First hole band in a continuum model of alternately twisted trilayer MoS₂ at 4.5°

Take a moiré period of 4.0 nm and a mass of 0.55 mₑ, rounded so that a wave p = (h, j), in reciprocal vectors 60° apart, costs 228|p|² = 228(h² + hj + j²) meV. Summing over g = (1, 0), (−1, 1), (0, −1), and with illustrative couplings, one valley's holes see −22 Σ cos(g·r + 145°) in layer 1, −44 Σ cos(g·r − 145°) in layer 2 and −22 Σ cos(g·r + 145°) in layer 3. Tunnelling out of layer 2 multiplies by −24 Σ exp(iq·r), over q = (−1/3, −1/3), (2/3, −1/3), (−1/3, 2/3). Bloch vector k has p = k + G + K in layers 1 and 3 and k + G − K in layer 2, with K = (1/3, 1/3). G is any reciprocal vector. With bands E₁(k) ≤ E₂(k) ≤ …, bound the first one's width W and the gap Δ = min E₂ − max E₁, and test whether the band is topological.

Bounds not marked as approximate are rounded outwards (lower ones down, upper ones up), scaled squared distances up and margins down. Percentages and bounds on W and Δ come from the printed numbers.

The potential is at least −119.7 and the tunnelling at most 101.9 in norm, so H ≥ 228|p|² − 221.6. Using that on the waves beyond a cutoff, in the Schur complement, gives a lower matrix to set against Ritz's. At Γ and ±K, combine each wave with its turns by 120°, which takes (1, 0) to (−1, 1), and by 240°, weighted by 1, ωᵐ and ω²ᵐ, with ω = exp(2πi/3). H conserves this rotation index m, and the waves with |p|² ≤ 1/3 give these small matrices:

k | m | layer: diagonal entry | size of coupling | lowest level ≤ | with more waves
Γ | 0 | 1: 76 − 22 cos 145° ≈ 94.02; 2: 76 − 44 cos 145° ≈ 112.04; 3: 76 − 22 cos 145° ≈ 94.02 | 48, 48 | 34.6 | [33.1, 33.2]
Γ | 1 | 1: 76 − 22 cos 265° ≈ 77.92; 2: 76 − 44 cos 265° ≈ 79.83; 3: 76 − 22 cos 265° ≈ 77.92 | 24, 24 | 45.0 | [38.6, 38.7]
Γ | 2 | 1: 76 − 22 cos 25° ≈ 56.06; 2: 76 − 44 cos 25° ≈ 36.12; 3: 76 − 22 cos 25° ≈ 56.06 | 24, 24 | 10.8 | [7.8, 7.9]
K | 0 | 1: 76 − 22 cos 145° ≈ 94.02; 2: 0; 3: 76 − 22 cos 145° ≈ 94.02 | 24√3, 24√3 | −28.2 | [−34.2, −34.1]
K | 1 | 1: 76 − 22 cos 25° ≈ 56.06; 3: 76 − 22 cos 25° ≈ 56.06 | 0 | 56.1 | [43.5, 43.6]
K | 2 | 1: 76 − 22 cos 265° ≈ 77.92; 3: 76 − 22 cos 265° ≈ 77.92 | 0 | 78.0 | [62.8, 62.9]
−K | 0 | 1: 0; 2: 76 − 44 cos 145° ≈ 112.04; 3: 0 | 24√3, 24√3 | −25.1 | [−27.0, −26.9]
−K | 1 | 2: 76 − 44 cos 25° ≈ 36.12 | – | 36.2 | [19.4, 19.5]
−K | 2 | 2: 76 − 44 cos 265° ≈ 79.83 | – | 79.9 | [63.7, 63.8]

In the whole zone |k| ≤ 1/√3, and one lower matrix serves for all levels below 45 if the omitted waves lie higher:

waves | omitted waves at least | upper − lower for E₁ and E₂ at the corners
36 | 228(√(13/3) − 1/√3)² − 221.6 ≈ 294 | up to about 0.21
63 | 228(√(19/3) − 1/√3)² − 221.6 ≈ 636 | up to about 0.014

The rotations and a mirror with complex conjugation leave 1/6 of the zone, a triangle with corners Γ = (0, 0), K′ = (2/3, −1/3) and K = (1/3, 1/3) (K′ is equivalent to −K). Cut it into cells, and let μ ≤ E₁ be the lower matrix's least eigenvalue. For any point c, μ − 228|k − c|² is concave in k, so its least value at the corners bounds the whole cell. With rounded entries, four triangles give E₁ ≥ −40.5:

corners | μ there | c | 228 × squared distance to c | least difference
Γ, (1/3, −1/6), (1/6, 1/6) | 7.8, −14.2, −20.0 | (0.22, 0.05) | 14.2, 8.1, 2.4 | −22.4
(1/6, 1/6), (1/3, −1/6), K | −20.0, −14.2, −34.2 | (0.33, 0.17) | 6.3, 25.6, 6.3 | −40.5
(1/3, −1/6), (1/2, 0), K | −14.2, −25.2, −34.2 | (0.33, 0.17) | 25.6, 6.6, 6.3 | −40.5
(1/3, −1/6), K′, (1/2, 0) | −14.2, −27.0, −25.2 | (0.59, −0.18) | 14.3, 4.1, 5.6 | −31.1

From above, freeze each cell's lowest state at its centre. Its energy is convex in k, so the corners prove E₁ ≤ 17.1:

corners | frozen state's energy there
Γ, (1/6, −1/12), (1/6, 1/6) | 17.1, 5.4, −12.5
(1/6, −1/12), (1/3, −1/6), (1/6, 1/6) | 3.2, −6.5, −8.7
(1/6, 1/6), (1/3, −1/6), K | −18.8, 7.7, −28.6
(1/3, −1/6), K′, K | −7.7, −8.3, −1.3

E₂ is bounded from below like E₁, after adding to the lower matrix a large multiple of the projector on the centre's lowest state, which has rank one. Conversely, E₁ ≤ −34.175 at K, E₁ ≥ 7.812 at Γ and E₂ ≤ −3.258 at −K, so Δ ≤ −11.070 and W ≥ 41.987. The slack is the distance to that, as a share of it. Now bisect the worst cell repeatedly, each half keeping its parent's bound if that is better. Here the corner values and distances aren't rounded.

triangles, at most | min E₁ ≥ | max E₁ ≤ | min E₂ ≥ | W ≤ | slack | time
4 | −40.2 | 17.1 | −4.9 | 57.3 | 36% | 0.2 s
16 | −34.198 | 7.844 | −3.259 | 42.042 | 0.13% | 0.6 s

So 41.987 ≤ W ≤ 42.042 and −11.103 ≤ Δ ≤ −11.070 meV. The bands overlap in energy, so these bounds don't show that band 1 is separate, or decide its Chern number.

As the bias (half of which is added to layer 1, and half taken from the last layer) varies from its 0 meV, these are the lowest state's m and the least margin by which it lies below the next:

bias | Γ | K | −K
0 | 2, by 25 | 0, by 77 | 0, by 23
5 | 2, by 25 | 0, by 77 | 0, by 24
15 | 2, by 25 | 0, by 74 | 0, by 27
40 | 2, by 24 | 0, by 63 | 0, by 43
80 | 2, by 23 | 0, by 45 | 0, by 73